Two electrons in BH₄⁷⁺, with neighbouring nuclei 0.4 bohr apart

Nuclei of charges 5, 1, 1, 1 and 1 are fixed with the last four 0.4 bohr from the first, along ±x and ±y. In atomic units and in the continuum, an electron has h = −∇²/2 − Σ Zₖ/rₖ. Bound the lowest level E of H = h₁ + h₂ + 1/r₁₂.

Final and intermediate bounds are rounded outwards (lower ones down, upper ones up). Gaps come from the printed bounds.

1. The united atom. Sharing the kinetic energy and the repulsion as 5/9, 1/9, 1/9, 1/9, 1/9 makes H an average of ions of charge 9. Their bare ground state has ⟨r₁₂⟩ = 35/144, so Bazley's projection gives E ≥ −81 + min(144/35, 243/8) = −2691/35 ≥ −76.89.

2. The two lowest levels e₁ and e₂ of h. With K = (κ² − ∇²)/2, each 1/rₖ is K/κ on e^(−κrₖ) and at most K/(2κ) on its K-orthogonal complement (Coulomb Sturmians). In K's inner product their normalized overlap is S = (1 + κd)e^(−κd) at distance d. So h's nth level is at least −κ²/2 if Σ Zₖ + λₙ ≤ 2κ, where λₙ is the nth largest eigenvalue of SₖₗZₗ.
At κ = 7.15, S is at most 0.2211 (d = 0.4), 0.0884 (d = 0.4√2) and 0.0221 (d = 0.8), and λ₁ is at most the largest row sum with the weights 1, 0.27, 0.27, 0.27, 0.27:
nucleus 1: 5 + 1.08·0.2211 ≤ 5.239
nuclei 2, 3, 4 and 5: 1 + (5·0.2211 + 0.54·0.0884 + 0.27·0.0221)/0.27 ≤ 5.294
As 9 + 5.294 ≤ 2·7.15, e₁ ≥ −7.15²/2 ≥ −25.57.
At κ = 5.25, S, rounded up by less than 0.001, is 0.380, 0.204 and 0.078, and by interlacing λ₂ is at most the largest absolute row sum after removing nucleus 1:
nuclei 2, 3, 4 and 5: 1 + 2·0.204 + 0.078 = 1.486
As 9 + 1.486 ≤ 2·5.25, e₂ ≥ −13.79. Without repulsion, E ≥ −2·25.57 = −51.14.

3. Projecting on the unknown orbital. With Δ = e₂ − e₁, the dipole sum rule limits each coordinate's variance in h's ground state to 1/(2Δ), so ⟨r₁₂⟩ ≤ √(3/Δ) for two electrons in it. Bazley's bound 2e₁ + min(√(Δ/3), Δ) rises with both levels, so their lower bounds may stand in.
E ≥ −2·25.57 + min(√(11.78/3), 11.78) ≥ −49.16.

4. A trial state. Put both electrons in e^(−s) at nucleus 1, with s = 5r. Its kinetic energy is (1/2)·5², its self-repulsion is (5/8)·5, and its potential is 5·v(s), with v = 1/s − (1/s + 1)e^(−2s).
Charge 5 at the centre: v = 1.
Charge 4 at distance 0.4: s = 2 and v ≥ 0.47252.
So E ≤ 5² − 10·(5 + 4·0.47252) + (5/8)·5 ≤ −40.77.

Result: −49.16 ≤ E ≤ −40.77. Relative to the trial state's total binding, 40.77, the gaps are 88.6% (united atom), 25.4% (no repulsion) and 20.6% (sum rule). A Gaussian basis gives e₁ ≈ −22.09 and e₂ ≈ −9.53 (uncertified), with which step 3 would give −42.13. Every triplet lies above −25.57 − 13.79 = −39.36, so at least 1.41 above E.

Second case. Nuclei of charges 5, 1, 1, 1 and 1 are fixed with the last four 0.6 bohr from the first, along ±x and ±y.

1. The united atom. As in the last case.

2. The two lowest levels e₁ and e₂ of h.
At κ = 7.02, S is at most 0.0773 (d = 0.6), 0.0181 (d = 0.6√2) and 0.0021 (d = 1.2), and λ₁ is at most the largest row sum with the weights 1, 0.097, 0.097, 0.097, 0.097:
nucleus 1: 5 + 0.388·0.0773 ≤ 5.030
nuclei 2, 3, 4 and 5: 1 + (5·0.0773 + 0.194·0.0181 + 0.097·0.0021)/0.097 ≤ 5.023
As 9 + 5.030 ≤ 2·7.02, e₁ ≥ −7.02²/2 ≥ −24.65.
At κ = 5.08, S, rounded up by less than 0.001, is 0.193, 0.072 and 0.016, and by interlacing λ₂ is at most the largest absolute row sum after removing nucleus 1:
nuclei 2, 3, 4 and 5: 1 + 2·0.072 + 0.016 = 1.16
As 9 + 1.16 ≤ 2·5.08, e₂ ≥ −12.91. Without repulsion, E ≥ −2·24.65 = −49.3.

3. Projecting on the unknown orbital.
E ≥ −2·24.65 + min(√(11.74/3), 11.74) ≥ −47.33.

4. A trial state. Put both electrons in e^(−s) at nucleus 1, with s = 4.8r. Its kinetic energy is (1/2)·4.8², its self-repulsion is (5/8)·4.8, and its potential is 4.8·v(s), with v = 1/s − (1/s + 1)e^(−2s).
Charge 5 at the centre: v = 1.
Charge 4 at distance 0.6: s = 2.88 and v ≥ 0.34297.
So E ≤ 4.8² − 9.6·(5 + 4·0.34297) + (5/8)·4.8 ≤ −35.13.

Result: −47.33 ≤ E ≤ −35.13. Relative to the trial state's total binding, 35.13, the gaps are 119% (united atom), 40.3% (no repulsion) and 34.7% (sum rule). A Gaussian basis gives e₁ ≈ −19.13 and e₂ ≈ −8.61 (uncertified), with which step 3 would give −36.39.

Third case. Nuclei of charges 5, 1, 1, 1 and 1 are fixed with the last four 0.8 bohr from the first, along ±x and ±y.

1. The united atom. As in the last case.

2. The two lowest levels e₁ and e₂ of h.
At κ = 7.02, S is at most 0.0241 (d = 0.8), 0.0032 (d = 0.8√2) and 0.0002 (d = 1.6), and λ₁ is at most the largest row sum with the weights 1, 0.03, 0.03, 0.03, 0.03:
nucleus 1: 5 + 0.12·0.0241 ≤ 5.003
nuclei 2, 3, 4 and 5: 1 + (5·0.0241 + 0.06·0.0032 + 0.03·0.0002)/0.03 ≤ 5.024
As 9 + 5.024 ≤ 2·7.02, e₁ ≥ −7.02²/2 ≥ −24.65.
At κ = 5.03, S, rounded up by less than 0.001, is 0.090, 0.023 and 0.003, and by interlacing λ₂ is at most the largest absolute row sum after removing nucleus 1:
nuclei 2, 3, 4 and 5: 1 + 2·0.023 + 0.003 = 1.049
As 9 + 1.049 ≤ 2·5.03, e₂ ≥ −12.66. Without repulsion, E ≥ −2·24.65 = −49.3.

3. Projecting on the unknown orbital.
E ≥ −2·24.65 + min(√(11.99/3), 11.99) ≥ −47.31.

4. A trial state. Put both electrons in e^(−s) at nucleus 1, with s = 4.7r. Its kinetic energy is (1/2)·4.7², its self-repulsion is (5/8)·4.7, and its potential is 4.7·v(s), with v = 1/s − (1/s + 1)e^(−2s).
Charge 5 at the centre: v = 1.
Charge 4 at distance 0.8: s = 3.76 and v ≥ 0.26527.
So E ≤ 4.7² − 9.4·(5 + 4·0.26527) + (5/8)·4.7 ≤ −31.94.

Result: −47.31 ≤ E ≤ −31.94. Relative to the trial state's total binding, 31.94, the gaps are 141% (united atom), 54.4% (no repulsion) and 48.1% (sum rule). A Gaussian basis gives e₁ ≈ −17.50 and e₂ ≈ −7.78 (uncertified), with which step 3 would give −33.20.